The spin of five strongly repelling electrons on a seven-site cluster with nine bonds

The seven sites have one orbital each, and the nine bonds are 1–2–…–7, 1–6, 2–6 and 2–7. The Hamiltonian is H = −t Σ hᵢⱼ + U Σ nᵢ↑nᵢ↓, where hᵢⱼ = Σσ (c†ᵢσ cⱼσ + h.c.) hops along a bond. Here t = −1, so energies are in units of |t|.

This finite Hubbard model holds five electrons, and E(S) is its lowest energy with total spin S. Which spin does the ground state have at large U, and from which U on can that be proved?

Each U that suffices for the proof is rounded up, as are bounds marked ≤. Ratios come from the printed numbers.

The one-electron levels are −2, −1.61803, −1.11491, 0, 0.61803, 1.25410 and 2.86081. The fully polarized state fills the lowest five, for an energy of −4.1149 at any U. Let T be the hopping, P project on states with no doubly occupied site, and Q = 1 − P. At U = ∞ only PTP is left.

S | multiplets in P | in Q | lowest of T | lowest of PTP
1/2 | 105 | 385 | −8.3510 | −4.33661
3/2 | 84 | 140 | −6.7329 | −4.35574
5/2 | 21 | 0 | −4.1149 | −4.11491

The quartet wins at U = ∞, and since that state feels no repulsion, its energy E* ≈ −4.35574 is an upper bound at every U. For another spin, let γ be the height of PTP above E*, and κ the depth of T below E*, so that Q(H − E*)Q ≥ U − κ. With B = QTP, the Schur complement shows that this spin lies above E* once U > κ + ‖B(PTP − E*)⁻¹B†‖, and more crudely once U > κ + ‖B‖²/γ. For S = 1/2 the crude value is about 3.9953 + 19.11/0.01913. Keeping all of QHQ gives the exact U at which the spin passes E*. Each value is rounded up and verified (0.1 s in all), and covers every larger U. S = 5/2 has no states in Q, and stays above E*.

S | κ | γ | ‖B‖² | U that suffices: crude | with the resolvent | with all of QHQ
1/2 | 3.9953 | 0.01913 | 19.11 | 1003 | 242 | 237

So the ground state is a quartet for every U ≥ 237. The crude test asks for 4.2 times that, and the resolvent for 1.02 times. The quartet's own energy is lower at finite U, and an upper bound found at one U holds for all smaller U. Using it in place of E* extends the proof a step at a time.

from U | E(3/2) ≤ | first other spin to reach it | proved down to U
237 | −4.3771 | 1/2 | 112
112 | −4.4010 | 1/2 | 70.3
70.3 | −4.4278 | 1/2 | 49.7
49.7 | −4.4574 | 1/2 | 37.5
37.5 | −4.4902 | 1/2 | 29.5
29.5 | −4.5261 | 1/2 | 24
24 | −4.5644 | 1/2 | 21.5
21.5 | −4.5881 | 1/2 | 20.2

Together these prove S = 3/2 for all U ≥ 20.2, where we stop. Uncertified values of E(S) − E*, for the spins that depend on U, are:

U | S = 1/2 | S = 3/2
10 | −0.619 | −0.480
20 | −0.236 | −0.249
50 | −0.071 | −0.101
100 | −0.026 | −0.051
200 | −0.003 | −0.025
500 | 0.010 | −0.010
1000 | 0.015 | −0.005

Other electron numbers N < 7 go the same way.

N | E* | other S | κ | γ | ‖B‖² | U with the resolvent | with all of QHQ
2 | −3.6580 (S = 0) | 1 | −0.0400 | 0.0400 | 0.00 | 0 | 0
3 | −4.7329 (S = 3/2) | 1/2 | 0.8851 | 0.1854 | 13.05 | 16.4 | 12.4
4 | −4.7605 (S = 1) | 0 | 2.4756 | 0.3301 | 18.82 | 17.1 | 12.7
4 | the same | 2 | −0.0276 | 0.0276 | 0.00 | 0 | 0
6 | −2.8608 (S = 3) | 0 | 6.6051 | 0.0440 | 20.82 | 144 | 136
6 | the same | 1 | 5.4902 | 0.0142 | 19.08 | 716 | 710
6 | the same | 2 | 3.2541 | 0.0178 | 13.30 | 139 | 134